Handy–Bessis bounds for the potential 5/r + 2r + r² (three dimensions, ℓ = 2)

A particle in three dimensions has H = p² + V(r), with V = 5/r + 2r + r² and ħ = 2m = 1. Its angular momentum is ℓ = 2. Bound the lowest level of this sector, E₀.

Bounds, including derived ones, are rounded outwards (lower ones down, upper ones up). Widths and widening factors come from the printed numbers, and keep two significant digits.

The reduced radial function u obeys −u″ + Uu = Eu, with U = 6r⁻² + 5r⁻¹ + 2r + r², and vanishes at the origin like r³. The lowest state has no node, so μₜ = ∫rᵗ Gu dr, with G = r³, are the moments of a positive measure. For a test function Gh, (H − E)Gh = GR with
  R = −h″ − 6r⁻¹h′ + (r² + 2r + 5r⁻¹ − E)h.
At E = E₀, ∫GRu dr = 0. Taking h = rᵗ gives
  μₜ₊₂ + 2μₜ₊₁ − Eμₜ + 5μₜ₋₁ − t(t + 5)μₜ₋₂ = 0
With μ₀ = 1, in terms of E, μ₁ and μ₋₁,
  μ₂ = E − 2μ₁ − 5μ₋₁
  μ₃ = −5 − 2E + 4μ₁ + Eμ₁ + 16μ₋₁
  μ₄ = 24 + 4E + E² − 13μ₁ − 4Eμ₁ − 32μ₋₁ − 5Eμ₋₁
  μ₅ = −48 − 18E − 4E² + 60μ₁ + 12Eμ₁ + E²μ₁ + 89μ₋₁ + 26Eμ₋₁

Their Hankel matrix must be positive, also when weighted by r⁻¹. For instance,
  μ₂ − μ₁² = E − 2μ₁ − 5μ₋₁ − μ₁² ≥ 0
  μ₁μ₃ − μ₂² = −E² − 5μ₁ + 2Eμ₁ + 10Eμ₋₁ + Eμ₁² − 4μ₁μ₋₁ − 25μ₋₁² ≥ 0
Where that fails, some h has R > 0, which the integral above forbids at E₀. At E = 12,
  h = r² − 6r + 9.5
  h′ = 2r − 6
  h″ = 2
  R = r⁴ − 4r³ − 14.5r² + 96r − 158 + 83.5r⁻¹
R is positive for r > 0, with minimum 0.33 at r ≈ 3.02. As h > 0 too, the local energy E + R/h exceeds E, and E₀ > 12 (Barta).
At E = 13.8,
  h = r⁶ − 18r⁵ + 130.6r⁴ − 479r³ + 896r² − 709.5r + 63.2
  h′ = 6r⁵ − 90r⁴ + 522.4r³ − 1437r² + 1792r − 709.5
  h″ = 30r⁴ − 360r³ + 1567.2r² − 2874r + 1792
  R = r⁸ − 16r⁷ + 80.8r⁶ + 35.6r⁵ − 2020.28r⁴ + 9245.7r³ − 20817.2r² + 25893.5r − 16963.66 + 4573r⁻¹
R is positive for r > 0, with minimum 0.53 at r ≈ 2.04. Here h changes sign at r ≈ 0.101 and 3.13. Kept only where h < 0, so that hR < 0, the test function is a trial state of energy below E, so E₀ < 13.8.
The table has the best bounds found as more moments are used, each with an exactly checked h. Diagonalization guides the search for E. The interval's width is relative to the first excitation energy in this sector, E₁ − E₀ ≈ 4.53.

moments up to | matrix size | E₀ | width | seconds
r² | 2 | ≥ 7.9 | — | 0.02
r⁴ | 3 | ≥ 12.2 | — | 0.02
r⁶ | 4 | [13.11, 17.6] | 0.99 | 0.03
r⁸ | 5 | [13.22, 13.74] | 0.11 | 0.03
r¹⁰ | 6 | [13.52, 13.70] | 0.040 | 0.04
r¹² | 7 | [13.594, 13.624] | 0.0066 | 0.04
r¹⁴ | 8 | [13.596, 13.6041] | 0.0018 | 0.05
r¹⁶ | 9 | [13.6018, 13.6034] | 3.5×10⁻⁴ | 0.06
r²⁰ | 11 | [13.602576, 13.602628] | 1.1×10⁻⁵ | 0.09
r²⁴ | 13 | [13.60261721, 13.6026182] | 2.2×10⁻⁷ | 0.1

With moments up to r¹⁰: leaving out the matrix weighted by r⁻¹ widens the interval to [5.7, 24.8], by a factor of 110. Any positive factor may multiply both the measure and the test function, which changes the recursion. With moments up to r¹⁰, and factors scaled to the diagonalized state's size:

factor | E₀ | width
exp(−0.8r) | [13.575, 13.639] | 0.014
exp(−2r) | [13.597, 13.622] | 0.0055
exp(−5r) | [13.563, 13.6070] | 0.0097
exp(−0.2r²) | [13.6002, 13.609] | 0.0019
exp(−0.5r²) | [13.6026167, 13.602627] | 2.3×10⁻⁶
exp(−1.3r²) | ≤ 13.73 | —

With the factor exp(−0.5r²),
  R = −h″ + (2r − 6r⁻¹)h′ + (2r + 7 + 5r⁻¹ − E)h
  2μₜ₊₁ + [(2t + 7) − E]μₜ + 5μₜ₋₁ − t(t + 5)μₜ₋₂ = 0
At E = 13.56,
  h = r³ − 10r² + 23r + 30
  h′ = 3r² − 20r + 23
  h″ = 6r − 20
  R = 2r⁴ − 20.56r³ + 76.6r² − 118.88r + 58.2 + 12r⁻¹
R is positive for r > 0, with minimum 0.16 at r ≈ 1.80. Also h > 0, so E₀ > 13.56.
At E = 13.6045,
  h = r⁵ − 10r⁴ + 20r³ + 110r² − 369r − 398
  h′ = 5r⁴ − 40r³ + 60r² + 220r − 369
  h″ = 20r³ − 120r² + 120r + 220
  R = 2r⁶ − 16.6045r⁵ + 31.045r⁴ + 107.91r³ − 564.495r² + 973.0605r − 756.409 + 224r⁻¹
R is positive for r > 0, with minimum 0.081 at r ≈ 1.80. Here h changes sign at r ≈ 5.29, so E₀ < 13.6045.

moments up to | E₀ with this factor | width | seconds
r² | ≥ 13.32 | — | 0.01
r⁴ | [13.573, 13.70] | 0.028 | 0.02
r⁶ | [13.593, 13.6033] | 0.0023 | 0.02
r⁸ | [13.602578, 13.60268] | 2.3×10⁻⁵ | 0.03
r¹⁰ | [13.6026167, 13.602627] | 2.3×10⁻⁶ | 0.04
r¹² | [13.60261743, 13.60261757] | 3.1×10⁻⁸ | 0.04

Perturbation theory about the Coulomb potential −12/r, whose lowest state is r³ exp(−2r), multiplies that state by 1 + h₁ + h₂ + …, with
  h₁ = (34r − 6r² − r³)/12
  h₂ = (82265r² − 30605r³ − 1615r⁴ + 1032r⁵ + 80r⁶)/23040
Its partial sums, of the terms as rounded, compare with the best bounds on E₀ as follows.

order | energy term | sum | (sum − nearer bound)/(E₁ − E₀)
0 and 1 | 43/3 ≈ 14.333 | 14.333 | 0.16
2 | −4195/2304 ≈ −1.821 | 12.512 | −0.24
3 | ≈ 5.419 | 17.931 | 0.96
4 | ≈ −38.071 | −20.140 | −7.4
5 | ≈ 385.581 | 365.441 | 78

Let E* be the lowest level for ℓ = 3. With test functions r⁴ exp(−0.5r²) h,
  R = −h″ + (2r − 8r⁻¹)h′ + (2r + 9 + 5r⁻¹ − E)h
  2μₜ₊₁ + [(2t + 9) − E]μₜ + 5μₜ₋₁ − t(t + 7)μₜ₋₂ = 0
  μ₋₁ = −1.8 + 0.2E − 0.4μ₁
  μ₂ = −9.7 + 0.8E − 7.1μ₁ + 0.5Eμ₁
  μ₃ = 72.05 − 10.05E + 0.4E² + 43.65μ₁ − 6.8Eμ₁ + 0.25E²μ₁
At E = 15.66,
  h = r³ − 9.3r² + 19r + 31.8
  h′ = 3r² − 18.6r + 19
  h″ = 6r − 18.6
  R = 2r⁴ − 19.26r³ + 67.738r² − 101.44r + 50.612 + 7r⁻¹
R is positive for r > 0, with minimum 0.045 at r ≈ 1.84. Also h > 0, so E* > 15.66.
At E = 15.9,
  h = r³ + 200r² − 600r − 900
  h′ = 3r² + 400r − 600
  h″ = 6r + 400
  R = 2r⁴ + 399.1r³ − 1775r² + 2110r − 390 + 300r⁻¹
R is positive for r > 0, with minimum 90 at r ≈ 2.13. Here h changes sign at r ≈ 4.03, so E* < 15.9.
Moments up to r¹² put E* in [15.67388547, 15.67388561], and E* − E₀ in [2.07126790, 2.07126818].